# A lower bound from sets of anticommuting Pauli strings: one Si=N bond of the cation N[SiH2+] with its H3–N–Si–H5 dihedral at 30°

The cation H₄NSi⁺ (SMILES N[SiH2+]), turned about its N–Si bond so that the dihedral H3–N–Si–H5 is 30° (from 0°). Bond lengths in Å: N–Si 1.67. We keep 4 electrons in 4 localized RHF/def2-SVP orbitals, and freeze the other 20. Filled in the mean field: 1 = σ(N–Si), 2 = π(N–Si). Empty: 3 = π*(N–Si), 4 = σ*(N–Si). Only the repulsion integrals that round to at least 30 millihartree in size are kept, and the mean field of the others is included in h.

H = Σ h_pq E_pq + ½ Σ (pq|rs) (E_pq E_rs − δ_qr E_ps), where E_pq = a†_p↑ a_q↑ + a†_p↓ a_q↓. It is defined by these rounded integrals, in units of 5 millihartree, with h_pq = h_qp and (pq|rs) = (qp|rs) = (rs|pq). Any others are zero.
h11 = −565, h22 = −453, h33 = −293, h44 = −308, h14 = −67, h23 = −50
(11|11) = 146, (11|22) = 110, (11|33) = 72, (11|44) = 101, (22|22) = 112, (22|33) = 65, (22|44) = 81, (33|33) = 72, (33|44) = 69, (44|44) = 85
(12|12) = 13, (14|14) = 21, (23|23) = 12
(11|14) = 24, (11|23) = 15, (22|14) = 21, (22|23) = 21, (44|14) = 10
(14|23) = 12

Proved bounds are rounded outwards, and the gaps between them come from the printed numbers. Means, estimates and other approximate numbers below are rounded one at a time, so a list of them can miss its exact total in the last digit, and one that shows as zero may just be small. The bounds and gains that are used to compare choices come from unrounded coefficients, so a proof with rounded ones can differ from them. Choices that are combined are tuned again together, so their gains do not simply add.

The aim is to bound the lowest energy E with two up and two down electrons from below, mainly by using which terms of H anticommute.

## Pauli strings

Give each spin orbital a qubit, and write a string as its 4 up qubits, a dot and its 4 down qubits. The Jordan–Wigner mapping turns an occupation into (1 − Z)/2, and a hop a†_p a_q + a†_q a_p into (XZ…ZX + YZ…ZY)/2, running from p to q. With fixed numbers of up and down electrons, exchanging X and Y in a half that has an even number of each, as all of ours do, leaves a string's mean unchanged, and so does exchanging the two halves, in a ground state that is even or odd under reversing all spins. So we may add up the coefficients of such equivalent strings, and later use whichever of them is convenient. Then E is the mean, in that ground state, of
−1040.25 + 226 ZIII·IIII + 153.5 IZII·IIII + 57 IIZI·IIII + 25 IIIZ·IIII + 48.5 ZZII·IIII + 36 ZIZI·IIII + 40 ZIIZ·IIII + 36.5 ZIII·ZIII + 55 ZIII·IZII + 36 ZIII·IIZI + 50.5 ZIII·IIIZ + 26.5 IZZI·IIII + 40.5 IZIZ·IIII + 28 IZII·IZII + 32.5 IZII·IIZI + 40.5 IZII·IIIZ + 34.5 IIZZ·IIII + 18 IIZI·IIZI + 34.5 IIZI·IIIZ + 21.25 IIIZ·IIIZ − 21 XIZX·IIII − 58 XZZX·IIII − 24 XZZX·ZIII − 21 XZZX·IZII − 10 XZZX·IIIZ − 49 IXXI·IIII − 15 ZXXI·IIII − 15 IXXI·ZIII − 21 IXXI·IZII − 12 XXXX·IIII − 12 XYYX·IIII + 13 XXII·XXII + 21 XZZX·XZZX + 24 XZZX·IXXI + 12 IXXI·IXXI

Each string P has P² = 1, so 1 ± P = (1 ± P)²/2 is a square. Bounding every string by itself gives E ≥ −1040.25 − 1368.25 = −2408.5.

## A trial state

H is small enough to diagonalize numerically, so we use the ground state and its energy to choose a short trial state, allowing up to nine configurations and 36 determinants in all. For an upper bound, mix these configurations, where |2↑↓0⟩ means a†_1↑ a†_1↓ a†_2↑ a†_3↓ acting on the vacuum, and so on:
φ1 = |2200⟩
φ2 = |↑↑↓↓⟩ − |↑↓↑↓⟩ − |↓↑↓↑⟩ + |↓↓↑↑⟩
φ3 = |0202⟩
φ4 = |2020⟩
φ5 = |2↑↓0⟩ − |2↓↑0⟩
The determinant |2200⟩ has the energy −2·565 − 2·453 + 146 + 112 + 4·110 − 2·13 = −1364. By the Slater–Condon rules, the lower triangle of ⟨φi|H + 1364|φj⟩ is
φ1: 0
φ2: 48, 1078
φ3: 21, 48, 363
φ4: 12, 48, 0, 154
φ5: 2, −88, 0, −40, 124
Take ψ = 50 φ1 − 2 φ2 − 3 φ3 − 4 φ4 − 3 φ5. Then ⟨ψ|H + 1364|ψ⟩ = −10813 and ⟨ψ|ψ⟩ = 2559, so E ≤ −1364 − 10813/2559 ≤ −1368.22.

## Using the numbers of electrons

A term c P wastes |c| + c ⟨P⟩, which we work out, like the later slacks and sums of squares, from unrounded means. In ψ, the strings with only Z waste about 720.6, and the others waste 319.7. But the numbers of electrons are fixed, so
M↑ = ZIII·IIII + IZII·IIII + IIZI·IIII + IIIZ·IIII
is zero. So we can add ½ (M B + B M) for any B, which is the product M B without the pairs of strings that anticommute. Each string in B adds its coefficient to all its products with a single Z, so it can reduce several of them at once. We can also subtract a product (1 ± P)(1 ± P′) of commuting strings, which is a square, and wastes little if one factor nearly vanishes in ψ. We let B have a constant, each single Z and each hop with a nonzero (pq|rr), and allow every product in which P and P′ are single Z, or are ZZ that share a Z. We expect good multiples to cancel the strings whose signs are wrong for ψ, and to leave large ones with the right sign, as the next step will need those. To find the multiples, we don't use ψ, but look ahead, and tune them for a high bound together with sets of anticommuting strings of any size, with a small penalty on the products. We keep those multiples throughout, though others may suit single strings or pairs better. With multiples that were tuned numerically, together with anticommuting sets, adding
M↑ (−74.25 − 16.5 ZIII·IIII − 15.5 IZII·IIII − 11 IIZI·IIII − 23.5 IIIZ·IIII − 29.25 IIII·ZIII − 19.25 IIII·IZII − 12.75 IIII·IIZI − 21.25 IIII·IIIZ + 10 IIII·XZZX)
and subtracting
16.5(1 + ZIII·IIII)(1 + IZII·IIII) + 7.25(1 + ZIII·IIII)(1 + IIII·ZIII) + 6.5(1 + ZIII·IIII)(1 + IIII·IZII) + 6(1 + ZIII·IIII)(1 − IIII·IIZI) + 8.75(1 + IZII·IIII)(1 + IIII·IZII) + 0.25(1 + IZII·IIII)(1 − IIII·IIZI) + 5.25(1 − IIZI·IIII)(1 − IIII·IIZI) + 0.5(1 − IIZI·IIII)(1 − IIII·IIIZ)
leaves the constant −1157.75 and these strings.

| string | coefficient | mean in ψ |
| --- | --- | --- |
| ZIII·IIII | 108.25 | −0.99 |
| IZII·IIII | 38.5 | −0.97 |
| IIIZ·IIII | −48.75 | 0.99 |
| ZIZI·IIII | 8.5 | −0.97 |
| IZIZ·IIII | 1.5 | −0.97 |
| IZII·IIZI | 0.75 | −0.97 |
| XIZX·IIII | −21 | 0.00 |
| XZZX·IIII | −58 | 0.01 |
| XZZX·ZIII | −14 | −0.01 |
| XZZX·IZII | −11 | 0.00 |
| XZZX·IIZI | 10 | 0.00 |
| IXXI·IIII | −49 | −0.11 |
| ZXXI·IIII | −15 | 0.11 |
| IXXI·ZIII | −15 | 0.11 |
| IXXI·IZII | −21 | 0.13 |
| XXXX·IIII | −12 | 0.07 |
| XYYX·IIII | −12 | 0.07 |
| XXII·XXII | 13 | 0.00 |
| XZZX·XZZX | 21 | −0.11 |
| XZZX·IXXI | 24 | −0.07 |
| IXXI·IXXI | 12 | −0.14 |

The products waste about 0.6. Now the strings with only Z waste about 3.4 and the others 299.7, and bounding each by itself gives E ≥ −1157.75 − 514.25 = −1672.

## Pairs of anticommuting strings

Two strings anticommute when the number of places at which they have different letters, neither of them I, is odd. If all the strings in A = Σ c P anticommute with each other, their cross terms cancel and A² = Σ c². So for any r ≥ √(Σ c²), r + A ≥ (r + A)²/2r ≥ 0, and the whole set costs r in place of Σ |c|. We take r to be that root, rounded up. A small term x that joins a large term z then adds only about x²/2z. So we expect a string whose mean is small to do best with a partner that is large and already has the right sign. A large string can be divided among several sets, and it is best divided in proportion to the sizes of its partners.

Searching numerically through the 123 inequivalent pairs for the best bound, and then dropping any that add little, gives these.

| set | r | slack in ψ |
| --- | --- | --- |
| 21.7 ZIII·IIII − 21 XIZX·IIII | 30.2 | 8.79 |
| 59.75 ZIII·IIII − 58 XZZX·IIII | 83.28 | 23.78 |
| 14.4 ZIII·IIII − 14 XZZX·ZIII | 20.09 | 6.01 |
| −8.1 IIIZ·IIII − 11 XZZX·IZII | 13.67 | 5.68 |
| −7.4 IIIZ·IIII + 10 XZZX·IIZI | 12.45 | 5.15 |
| 38.5 IZII·IIII − 41.4 IXXI·IIII | 56.54 | 23.50 |
| −7.6 IXXI·IIII − 7.1 IZII·IXXI | 10.41 | 10.33 |
| −15 IXXI·ZIII − 13.9 IZII·IXXI | 20.46 | 17.08 |
| 12.4 ZIII·IIII − 12 XXXX·IIII | 17.26 | 4.22 |
| −7.2 ZXXI·IIII − 12 XYYX·IIII | 14 | 12.42 |
| −7.8 ZXXI·IIII + 13 XXII·XXII | 15.17 | 14.33 |
| −15.5 IIIZ·IIII + 21 XZZX·XZZX | 26.11 | 8.49 |
| −17.75 IIIZ·IIII + 24 XZZX·IXXI | 29.86 | 10.73 |
| 8.5 ZIZI·IIII + 12 IXXI·IXXI | 14.71 | 4.77 |

That leaves, outside any set,
1.5 IZIZ·IIII + 0.75 IZII·IIZI
whose sizes add up to 2.25, with a slack of about 0.07 in ψ.
Hence E ≥ −1157.75 − 30.2 − 83.28 − 20.09 − 13.67 − 12.45 − 56.54 − 10.41 − 20.46 − 17.26 − 14 − 15.17 − 26.11 − 29.86 − 14.71 − 2.25 = −1524.21.

## Larger sets

The same square shows that the means of anticommuting strings obey the uncertainty relation Σ ⟨P⟩² ≤ 1. The bound above, with its best shares, would be reached if each string had the mean −c/r of its set, or ±1 outside any set. A larger set can help only if those means break the relation. Repeat the numerical search, with sets of any size. Its result includes nine larger sets. The table has the three with the largest r, and for comparison four random sets, cut to their three largest strings. The last column is what each would add alone to the pairs' bound (computed, not proved).

| source | strings | means that reach the bound | their sum of squares | the same sum in ψ | gain |
| --- | --- | --- | --- | --- | --- |
| the search | ZIII·IIII, XZZX·IIII, XXII·XXII | −0.72, 0.70, −0.86 | 1.74 | 0.97 | 8.9 |
| the search | IZII·IIII, IXXI·IIII, YYII·XXII | −0.68, 0.73, −0.86 | 1.74 | 0.96 | 8.5 |
| the search | ZIII·IIII, XZZX·ZIII, YYII·XXII, XZZX·XZZX | −0.72, 0.70, −0.86, −0.80 | 2.38 | 0.99 | 15.3 |
| random | XIZX·IIII, IYYI·ZIII, ZIII·XZZX | 0.70, 0.73, 0.70 | 1.51 | 0.01 | 3.4 |
| random | XIZX·IIII, IYYI·ZIII, IXXI·YZZY | 0.70, 0.73, −0.80 | 1.67 | 0.02 | 6.6 |
| random | XIZX·IIII, IXXI·IZII, ZIII·IXXI | 0.70, 0.68, 0.73 | 1.48 | 0.03 | 5.6 |
| random | XZZX·IZII, ZXXI·IIII, IZII·IXXI | 0.80, 0.51, 0.68 | 1.38 | 0.03 | 1.6 |

In full, that search gives these sets.

| set | r | slack in ψ |
| --- | --- | --- |
| −14.4 IIIZ·IIII − 11.7 XZZX·IIII | 18.56 | 4.24 |
| −17.2 IIIZ·IIII − 7.3 XIZX·IIII − 12 XXXX·IIII | 22.21 | 4.43 |
| −17.15 IIIZ·IIII − 7.3 XIZX·IIII − 12 XYYX·IIII | 22.17 | 4.44 |
| 56.55 ZIII·IIII − 46.3 XZZX·IIII + 3.7 XXII·XXII | 73.18 | 16.95 |
| 29.2 IZII·IIII − 49 IXXI·IIII + 2.9 YYII·XXII | 57.12 | 33.96 |
| −6.4 XIZX·IIII − 10.9 IYYI·IZII − 15 ZIII·IXXI + YYII·XXII | 19.65 | 16.65 |
| 30.9 ZIII·IIII − 14 XZZX·ZIII + 2 YYII·XXII + 21 XZZX·XZZX | 39.95 | 7.26 |
| 8.5 ZIZI·IIII + 10 XZZX·IIZI − 15 ZXXI·IIII + 1.1 XXII·XXII + 11 XZZX·IXXI | 22.8 | 12.22 |
| 20.8 ZIII·IIII − 11 XZZX·IZII + 1.4 YYII·XXII + 13 XZZX·IYYI | 26.92 | 5.52 |
| 9.3 IZII·IIII − 10.1 IXXI·IZII + 0.9 XXII·XXII + 12 IXXI·IYYI | 18.26 | 6.20 |

That leaves, outside any set,
1.5 IZIZ·IIII + 0.75 IZII·IIZI
whose sizes add up to 2.25, with a slack of about 0.07 in ψ.
Hence E ≥ −1157.75 − 18.56 − 22.21 − 22.17 − 73.18 − 57.12 − 19.65 − 39.95 − 22.8 − 26.92 − 18.26 − 2.25 = −1480.82.

## Result

So −1480.82 ≤ E ≤ −1368.22 is proved for this Hamiltonian. The window is 112.60 wide (about 563 millihartree). Diagonalizing in floating point gives E ≈ −1368.46, which isn't part of the proof.

# The same method for 4 electrons in 4 orbitals of the cation N[SiH2+] with its H3–N–Si–H5 dihedral at 60°

The cation H₄NSi⁺ (SMILES N[SiH2+]), turned about its N–Si bond so that the dihedral H3–N–Si–H5 is 60° (from 0°). Bond lengths in Å: N–Si 1.67. We keep 4 electrons in 4 localized RHF/def2-SVP orbitals, and freeze the other 20. Filled in the mean field: 1 = σ(N–Si), 2 = p(N). Empty: 3 = p(Si), 4 = σ*(N–Si). Only the repulsion integrals that round to at least 30 millihartree in size are kept, and the mean field of the others is included in h.

H = Σ h_pq E_pq + ½ Σ (pq|rs) (E_pq E_rs − δ_qr E_ps), where E_pq = a†_p↑ a_q↑ + a†_p↓ a_q↓. It is defined by these rounded integrals, in units of 5 millihartree, with h_pq = h_qp and (pq|rs) = (qp|rs) = (rs|pq). Any others are zero.
h11 = −566, h22 = −457, h33 = −290, h44 = −310, h14 = −70, h23 = 33
(11|11) = 146, (11|22) = 111, (11|33) = 69, (11|44) = 101, (22|22) = 117, (22|33) = 58, (22|44) = 82, (33|33) = 73, (33|44) = 68, (44|44) = 85
(12|12) = 13, (14|14) = 21
(11|14) = 24, (11|23) = −9, (22|14) = 23, (22|23) = −14, (44|14) = 11
(14|23) = −8

The aim is to bound the lowest energy E with two up and two down electrons from below, mainly by using which terms of H anticommute.

## Pauli strings

Give each spin orbital a qubit, and write a string as its 4 up qubits, a dot and its 4 down qubits. With fixed numbers of up and down electrons, exchanging X and Y in a half that has an even number of each, as all of ours do, leaves a string's mean unchanged, and so does exchanging the two halves, in a ground state that is even or odd under reversing all spins. So we may add up the coefficients of such equivalent strings, and later use whichever of them is convenient. Then E is the mean, in that ground state, of
−1045.75 + 229 ZIII·IIII + 154 IZII·IIII + 58.5 IIZI·IIII + 27 IIIZ·IIII + 49 ZZII·IIII + 34.5 ZIZI·IIII + 40 ZIIZ·IIII + 36.5 ZIII·ZIII + 55.5 ZIII·IZII + 34.5 ZIII·IIZI + 50.5 ZIII·IIIZ + 29 IZZI·IIII + 41 IZIZ·IIII + 29.25 IZII·IZII + 29 IZII·IIZI + 41 IZII·IIIZ + 34 IIZZ·IIII + 18.25 IIZI·IIZI + 34 IIZI·IIIZ + 21.25 IIIZ·IIIZ − 23 XIZX·IIII − 59 XZZX·IIII − 24 XZZX·ZIII − 23 XZZX·IZII − 11 XZZX·IIIZ + 34 IXXI·IIII + 9 ZXXI·IIII + 9 IXXI·ZIII + 14 IXXI·IZII + 8 XXXX·IIII + 8 XYYX·IIII + 13 XXII·XXII + 21 XZZX·XZZX − 16 XZZX·IXXI

Bounding every string by itself gives E ≥ −1045.75 − 1317.75 = −2363.5.

## A trial state

H is small enough to diagonalize numerically, so we use the ground state and its energy to choose a short trial state, allowing up to nine configurations and 36 determinants in all. For an upper bound, mix these configurations, where |2200⟩ means a†_1↑ a†_1↓ a†_2↑ a†_2↓ acting on the vacuum, and so on:
φ1 = |2200⟩
φ2 = |0202⟩
φ3 = |↑↑↓↓⟩ − |↑↓↑↓⟩ − |↓↑↓↑⟩ + |↓↓↑↑⟩
The determinant |2200⟩ has the energy −2·566 − 2·457 + 146 + 117 + 4·111 − 2·13 = −1365. By the Slater–Condon rules, the lower triangle of ⟨φi|H + 1365|φj⟩ is
φ1: 0
φ2: 21, 361
φ3: −32, −32, 982
Take ψ = 50 φ1 − 3 φ2 + 2 φ3. Then ⟨ψ|H + 1365|ψ⟩ = −5139 and ⟨ψ|ψ⟩ = 2525, so E ≤ −1365 − 5139/2525 ≤ −1367.03.

## Using the numbers of electrons

A term c P wastes |c| + c ⟨P⟩, which we work out, like the later slacks and sums of squares, from unrounded means. In ψ, the strings with only Z waste about 729.2, and the others waste 267.3. But the numbers of electrons are fixed, so
M↑ = ZIII·IIII + IZII·IIII + IIZI·IIII + IIIZ·IIII
is zero. So we can add ½ (M B + B M) for any B, which is the product M B without the pairs of strings that anticommute. With multiples that were tuned numerically, together with anticommuting sets, adding
M↑ (−88.5 − 18.5 ZIII·IIII − 16.5 IZII·IIII − 12.5 IIZI·IIII − 21.5 IIIZ·IIII − 29.25 IIII·ZIII − 19.75 IIII·IZII − 10 IIII·IIZI − 21.25 IIII·IIIZ + 11 IIII·XZZX)
and subtracting
14(1 + ZIII·IIII)(1 + IZII·IIII) + 7.25(1 + ZIII·IIII)(1 + IIII·ZIII) + 6.5(1 + ZIII·IIII)(1 + IIII·IZII) + 4.75(1 + ZIII·IIII)(1 − IIII·IIZI) + 9.5(1 + IZII·IIII)(1 + IIII·IZII) + 5.75(1 + IZII·IIII)(1 − IIII·IIZI) + 8.25(1 − IIZI·IIII)(1 − IIII·IIZI) + 2.75(1 − IIZI·IIII)(1 − IIII·IIIZ)
leaves the constant −1173.5 and these strings.

| string | coefficient | mean in ψ |
| --- | --- | --- |
| ZIII·IIII | 100.75 | −0.99 |
| IZII·IIII | 20.25 | −0.99 |
| IIZI·IIII | −0.25 | 0.99 |
| IIIZ·IIII | −58.75 | 0.99 |
| ZIZI·IIII | 3.5 | −0.99 |
| IZIZ·IIII | 3 | −0.99 |
| IZII·IIZI | 5 | −0.99 |
| XIZX·IIII | −23 | 0.00 |
| XZZX·IIII | −59 | 0.00 |
| XZZX·ZIII | −13 | 0.00 |
| XZZX·IZII | −12 | 0.00 |
| XZZX·IIZI | 11 | 0.00 |
| IXXI·IIII | 34 | 0.00 |
| ZXXI·IIII | 9 | 0.00 |
| IXXI·ZIII | 9 | 0.00 |
| IXXI·IZII | 14 | 0.00 |
| XXXX·IIII | 8 | −0.07 |
| XYYX·IIII | 8 | −0.07 |
| XXII·XXII | 13 | 0.00 |
| XZZX·XZZX | 21 | −0.11 |
| XZZX·IXXI | −16 | 0.07 |

The products waste about 0.3. Now the strings with only Z waste about 2.4 and the others 245.3, and bounding each by itself gives E ≥ −1173.5 − 441.5 = −1615.

## Pairs of anticommuting strings

Searching numerically through the 122 inequivalent pairs for the best bound, and then dropping any that add little, gives these.

| set | r | slack in ψ |
| --- | --- | --- |
| 20.9 ZIII·IIII − 23 XIZX·IIII | 31.08 | 10.46 |
| 53.45 ZIII·IIII − 59 XZZX·IIII | 79.62 | 26.89 |
| 11.8 ZIII·IIII − 13 XZZX·ZIII | 17.56 | 5.92 |
| −11.8 IIIZ·IIII − 12 XZZX·IZII | 16.83 | 5.19 |
| −10.8 IIIZ·IIII + 11 XZZX·IIZI | 15.42 | 4.77 |
| 20.25 IZII·IIII + 24.4 IXXI·IIII | 31.71 | 11.59 |
| 7.9 IXXI·IIII + 6.5 IZII·IXXI | 10.24 | 10.24 |
| 9 IXXI·ZIII + 7.5 IZII·IXXI | 11.72 | 11.72 |
| 7.3 ZIII·IIII + 8 XXXX·IIII | 10.84 | 3.04 |
| 7.3 ZIII·IIII + 8 XYYX·IIII | 10.84 | 3.04 |
| 9 ZXXI·IIII + 7.5 XXII·XXII | 11.72 | 11.72 |
| 5 IZII·IIZI + 4.1 YYII·XXII | 6.47 | 1.53 |
| 1.7 IXXI·IIII + 1.4 YYII·XXII | 2.21 | 2.21 |
| −20.45 IIIZ·IIII + 21 XZZX·XZZX | 29.32 | 6.78 |
| −15.7 IIIZ·IIII − 16 XZZX·IXXI | 22.42 | 5.74 |

That leaves, outside any set,
−0.25 IIZI·IIII + 3.5 ZIZI·IIII + 3 IZIZ·IIII
whose sizes add up to 6.75, with a slack of about 0.09 in ψ.
Hence E ≥ −1173.5 − 31.08 − 79.62 − 17.56 − 16.83 − 15.42 − 31.71 − 10.24 − 11.72 − 10.84 − 10.84 − 11.72 − 6.47 − 2.21 − 29.32 − 22.42 − 6.75 = −1488.25.

## Larger sets

Repeat the numerical search, with sets of any size. Its result includes ten larger sets. The table has the three with the largest r, and for comparison four random sets, cut to their three largest strings. The last column is what each would add alone to the pairs' bound (computed, not proved).

| source | strings | means that reach the bound | their sum of squares | the same sum in ψ | gain |
| --- | --- | --- | --- | --- | --- |
| the search | ZIII·IIII, XZZX·ZIII, YYII·XXII, XZZX·XZZX | −0.67, 0.74, −0.64, −0.71 | 1.92 | 0.99 | 8.0 |
| the search | ZIII·IIII, XZZX·IIII, XXII·XXII | −0.67, 0.74, −0.64 | 1.41 | 0.97 | 4.2 |
| the search | IZII·IIII, IXXI·IIII, YYII·XXII | −0.64, −0.77, −0.64 | 1.41 | 0.99 | 3.3 |
| random | IZIZ·IIII, XZZX·IIII, ZYYI·IIII | −1.00, 0.74, −0.77 | 2.14 | 0.97 | 3.1 |
| random | XIZX·IIII, IXXI·IIII, YYII·XXII | 0.74, −0.77, −0.64 | 1.55 | 0.00 | 3.0 |
| random | XZZX·ZIII, YYII·XXII, IXXI·YZZY | 0.74, −0.64, 0.71 | 1.47 | 0.01 | 2.3 |
| random | XZZX·IIZI, ZYYI·IIII, IZII·IXXI | −0.71, −0.77, −0.64 | 1.51 | 0.00 | 3.2 |

In full, that search gives these sets.

| set | r | slack in ψ |
| --- | --- | --- |
| −44.05 IIIZ·IIII − 35.1 XZZX·IIII | 56.33 | 12.87 |
| −14.7 IIIZ·IIII − 8.6 XIZX·IIII + 8 XXXX·IIII | 18.82 | 3.72 |
| 29.9 ZIII·IIII − 23.9 XZZX·IIII + 2.5 XXII·XXII | 38.36 | 8.86 |
| 20.25 IZII·IIII + 23.7 IXXI·IIII + 2 YYII·XXII | 31.24 | 11.12 |
| −5.8 XIZX·IIII + 6.8 IYYI·IZII + 9 ZIII·IXXI + 0.8 YYII·XXII | 12.71 | 12.71 |
| 5 IZII·IIZI + 10.3 IXXI·IIII + 7.2 IZII·IXXI + 0.9 YYII·XXII | 13.56 | 8.62 |
| 14.7 ZIII·IIII − 8.6 XIZX·IIII + 8 XYYX·IIII + 1.2 YYII·XXII | 18.86 | 3.76 |
| 30.75 ZIII·IIII − 13 XZZX·ZIII + 2.7 YYII·XXII + 21 XZZX·XZZX | 39.54 | 6.84 |
| 7.1 ZIII·IIII + 4.7 XZZX·IIZI + 0.6 XXII·XXII − 3.2 XZZX·IXXI | 9.12 | 1.88 |
| 3.5 ZIZI·IIII + 6.3 XZZX·IIZI + 9 ZXXI·IIII + 0.8 XXII·XXII − 4.4 XZZX·IXXI | 12.37 | 8.59 |
| 18.3 ZIII·IIII − 12 XZZX·IZII + 1.5 YYII·XXII − 8.4 XZZX·IYYI | 23.49 | 4.81 |

That leaves, outside any set,
−0.25 IIZI·IIII + 3 IZIZ·IIII
whose sizes add up to 3.25, with a slack of about 0.04 in ψ.
Hence E ≥ −1173.5 − 56.33 − 18.82 − 38.36 − 31.24 − 12.71 − 13.56 − 18.86 − 39.54 − 9.12 − 12.37 − 23.49 − 3.25 = −1451.15.

## Result

So −1451.15 ≤ E ≤ −1367.03 is proved for this Hamiltonian. The window is 84.12 wide (about 421 millihartree). Diagonalizing in floating point gives E ≈ −1367.22, which isn't part of the proof.

# The same method for 4 electrons in 4 orbitals of the cation N[SiH2+] with its H3–N–Si–H5 dihedral at 90°

The cation H₄NSi⁺ (SMILES N[SiH2+]), turned about its N–Si bond so that the dihedral H3–N–Si–H5 is 90° (from 0°). Bond lengths in Å: N–Si 1.67. We keep 4 electrons in 4 localized RHF/def2-SVP orbitals, and freeze the other 20. Filled in the mean field: 1 = σ(N–Si), 2 = p(N). Empty: 3 = p(Si), 4 = σ*(N–Si). Only the repulsion integrals that round to at least 30 millihartree in size are kept, and the mean field of the others is included in h.

H = Σ h_pq E_pq + ½ Σ (pq|rs) (E_pq E_rs − δ_qr E_ps), where E_pq = a†_p↑ a_q↑ + a†_p↓ a_q↓. It is defined by these rounded integrals, in units of 5 millihartree, with h_pq = h_qp and (pq|rs) = (qp|rs) = (rs|pq). Any others are zero.
h11 = −566, h22 = −460, h33 = −279, h44 = −312, h14 = −73
(11|11) = 145, (11|22) = 111, (11|33) = 66, (11|44) = 101, (22|22) = 121, (22|33) = 54, (22|44) = 83, (33|33) = 75, (33|44) = 67, (44|44) = 85
(12|12) = 13, (14|14) = 21
(11|14) = 24, (22|14) = 24, (44|14) = 11

The aim is to bound the lowest energy E with two up and two down electrons from below, mainly by using which terms of H anticommute.

## Pauli strings

Give each spin orbital a qubit, and write a string as its 4 up qubits, a dot and its 4 down qubits. With fixed numbers of up and down electrons, exchanging X and Y in a half that has an even number of each, as all of ours do, leaves a string's mean unchanged, and so does exchanging the two halves, in a ground state that is even or odd under reversing all spins. So we may add up the coefficients of such equivalent strings, and later use whichever of them is convenient. Then E is the mean, in that ground state, of
−1045.5 + 232.5 ZIII·IIII + 158 IZII·IIII + 54.5 IIZI·IIII + 29 IIIZ·IIII + 49 ZZII·IIII + 33 ZIZI·IIII + 40 ZIIZ·IIII + 36.25 ZIII·ZIII + 55.5 ZIII·IZII + 33 ZIII·IIZI + 50.5 ZIII·IIIZ + 27 IZZI·IIII + 41.5 IZIZ·IIII + 30.25 IZII·IZII + 27 IZII·IIZI + 41.5 IZII·IIIZ + 33.5 IIZZ·IIII + 18.75 IIZI·IIZI + 33.5 IIZI·IIIZ + 21.25 IIIZ·IIIZ − 24 XIZX·IIII − 63 XZZX·IIII − 24 XZZX·ZIII − 24 XZZX·IZII − 11 XZZX·IIIZ + 13 XXII·XXII + 21 XZZX·XZZX

Bounding every string by itself gives E ≥ −1045.5 − 1225.5 = −2271.

## A trial state

H is small enough to diagonalize numerically, so we use the ground state and its energy to choose a short trial state, allowing up to nine configurations and 36 determinants in all. For an upper bound, mix these configurations, where |2200⟩ means a†_1↑ a†_1↓ a†_2↑ a†_2↓ acting on the vacuum, and so on:
φ1 = |2200⟩
φ2 = |0202⟩
The determinant |2200⟩ has the energy −2·566 − 2·460 + 145 + 121 + 4·111 − 2·13 = −1368. By the Slater–Condon rules, the lower triangle of ⟨φi|H + 1368|φj⟩ is
φ1: 0
φ2: 21, 362
Take ψ = 20 φ1 − φ2. Then ⟨ψ|H + 1368|ψ⟩ = −478 and ⟨ψ|ψ⟩ = 401, so E ≤ −1368 − 478/401 ≤ −1369.19.

## Using the numbers of electrons

A term c P wastes |c| + c ⟨P⟩, which we work out, like the later slacks and sums of squares, from unrounded means. In ψ, the strings with only Z waste about 723.9, and the others waste 177.9. But the numbers of electrons are fixed, so
M↑ = ZIII·IIII + IZII·IIII + IIZI·IIII + IIIZ·IIII
is zero. So we can add ½ (M B + B M) for any B, which is the product M B without the pairs of strings that anticommute. With multiples that were tuned numerically, together with anticommuting sets, adding
M↑ (−83.75 − 18 ZIII·IIII − 15.75 IZII·IIII − 11.25 IIZI·IIII − 22 IIIZ·IIII − 29.25 IIII·ZIII − 20.25 IIII·IZII − 10 IIII·IIZI − 21.25 IIII·IIIZ + 11 IIII·XZZX)
and subtracting
15.5(1 + ZIII·IIII)(1 + IZII·IIII) + 7(1 + ZIII·IIII)(1 + IIII·ZIII) + 6(1 + ZIII·IIII)(1 + IIII·IZII) + 6.25(1 + ZIII·IIII)(1 − IIII·IIZI) + 10(1 + IZII·IIII)(1 + IIII·IZII) + 3.25(1 + IZII·IIII)(1 − IIII·IIZI) + 8.75(1 − IIZI·IIII)(1 − IIII·IIZI) + 2.25(1 − IIZI·IIII)(1 − IIII·IIIZ)
leaves the constant −1171.5 and these strings.

| string | coefficient | mean in ψ |
| --- | --- | --- |
| ZIII·IIII | 107 | −1.00 |
| IZII·IIII | 29.5 | −1.00 |
| IIIZ·IIII | −52.5 | 1.00 |
| ZZII·IIII | −0.25 | 1.00 |
| ZIZI·IIII | 3.75 | −1.00 |
| IZIZ·IIII | 3.75 | −1.00 |
| IIZZ·IIII | 0.25 | 1.00 |
| XIZX·IIII | −24 | 0.00 |
| XZZX·IIII | −63 | 0.00 |
| XZZX·ZIII | −13 | 0.00 |
| XZZX·IZII | −13 | 0.00 |
| XZZX·IIZI | 11 | 0.00 |
| XXII·XXII | 13 | 0.00 |
| XZZX·XZZX | 21 | −0.10 |

The products waste about 0.1. Now the strings with only Z waste about 1.3 and the others 155.9, and bounding each by itself gives E ≥ −1171.5 − 355 = −1526.5.

## Pairs of anticommuting strings

Searching numerically through the 51 inequivalent pairs for the best bound, and then dropping any that add little, gives these.

| set | r | slack in ψ |
| --- | --- | --- |
| 29.5 ZIII·IIII − 24 XIZX·IIII | 38.03 | 8.68 |
| 77.5 ZIII·IIII − 63 XZZX·IIII | 99.88 | 22.77 |
| −12.6 IIIZ·IIII − 13 XZZX·ZIII | 18.11 | 5.57 |
| −12.6 IIIZ·IIII − 13 XZZX·IZII | 18.11 | 5.57 |
| −10.7 IIIZ·IIII + 11 XZZX·IIZI | 15.35 | 4.70 |
| 29.5 IZII·IIII + 13 XXII·XXII | 32.24 | 2.74 |
| −16.6 IIIZ·IIII + 17.1 XZZX·XZZX | 23.84 | 5.62 |
| 3.75 IZIZ·IIII + 3.9 XZZX·XZZX | 5.42 | 1.30 |

That leaves, outside any set,
−0.25 ZZII·IIII + 3.75 ZIZI·IIII + 0.25 IIZZ·IIII
whose sizes add up to 4.25, with a slack of about 0.52 in ψ.
Hence E ≥ −1171.5 − 38.03 − 99.88 − 18.11 − 18.11 − 15.35 − 32.24 − 23.84 − 5.42 − 4.25 = −1426.73.

## Larger sets

Repeat the numerical search, with sets of any size. Its result includes five larger sets. The table has the three with the largest r, and for comparison four random sets, cut to their three largest strings. The last column is what each would add alone to the pairs' bound (computed, not proved).

| source | strings | means that reach the bound | their sum of squares | the same sum in ψ | gain |
| --- | --- | --- | --- | --- | --- |
| the search | ZIII·IIII, XZZX·IIII, XXII·XXII | −0.78, 0.63, −0.40 | 1.16 | 0.99 | 2.1 |
| the search | ZIII·IIII, XIZX·IIII, YYII·XXII | −0.78, 0.63, −0.40 | 1.16 | 0.99 | 1.5 |
| the search | IIIZ·IIII, XZZX·ZIII, XZZX·XZZX | 0.70, 0.72, −0.72 | 1.52 | 1.00 | 6.1 |
| random | ZIII·IIII, XZZX·ZIII, XZZX·XZZX | −0.78, 0.72, −0.72 | 1.63 | 1.00 | 3.8 |
| random | ZIII·IIII, XZZX·IZII, YYII·XXII | −0.78, 0.72, −0.40 | 1.28 | 0.99 | 1.3 |
| random | ZIZI·IIII, XZZX·IIII, XXII·XXII | −1.00, 0.63, −0.40 | 1.56 | 0.99 | 1.2 |
| random | IZIZ·IIII, XIZX·IIII, YYII·XXII | −0.70, 0.63, −0.40 | 1.05 | 0.99 | 0.0 |

In full, that search gives these sets.

| set | r | slack in ψ |
| --- | --- | --- |
| −13.1 IIIZ·IIII − 10.9 XZZX·IIII | 17.05 | 4.02 |
| −13.3 IIIZ·IIII + 11 XZZX·IIZI | 17.26 | 4.03 |
| 62.6 ZIII·IIII − 52.1 XZZX·IIII + 7.4 XXII·XXII | 81.78 | 19.49 |
| 28.8 ZIII·IIII − 24 XIZX·IIII + 3.4 YYII·XXII | 37.65 | 8.99 |
| 15.6 ZIII·IIII − 13 XZZX·IZII + 1.8 YYII·XXII | 20.39 | 4.87 |
| −26.1 IIIZ·IIII − 11.4 XZZX·ZIII + 18.3 XZZX·XZZX | 33.86 | 6.06 |
| 3.75 IZIZ·IIII − 1.6 XZZX·ZIII + 0.4 YYII·XXII + 2.7 XZZX·XZZX | 4.91 | 0.91 |

That leaves, outside any set,
29.5 IZII·IIII − 0.25 ZZII·IIII + 3.75 ZIZI·IIII + 0.25 IIZZ·IIII
whose sizes add up to 33.75, with a slack of about 0.52 in ψ.
Hence E ≥ −1171.5 − 17.05 − 17.26 − 81.78 − 37.65 − 20.39 − 33.86 − 4.91 − 33.75 = −1418.15.

## Result

So −1418.15 ≤ E ≤ −1369.19 is proved for this Hamiltonian. The window is 48.96 wide (about 245 millihartree). Diagonalizing in floating point gives E ≈ −1369.22, which isn't part of the proof.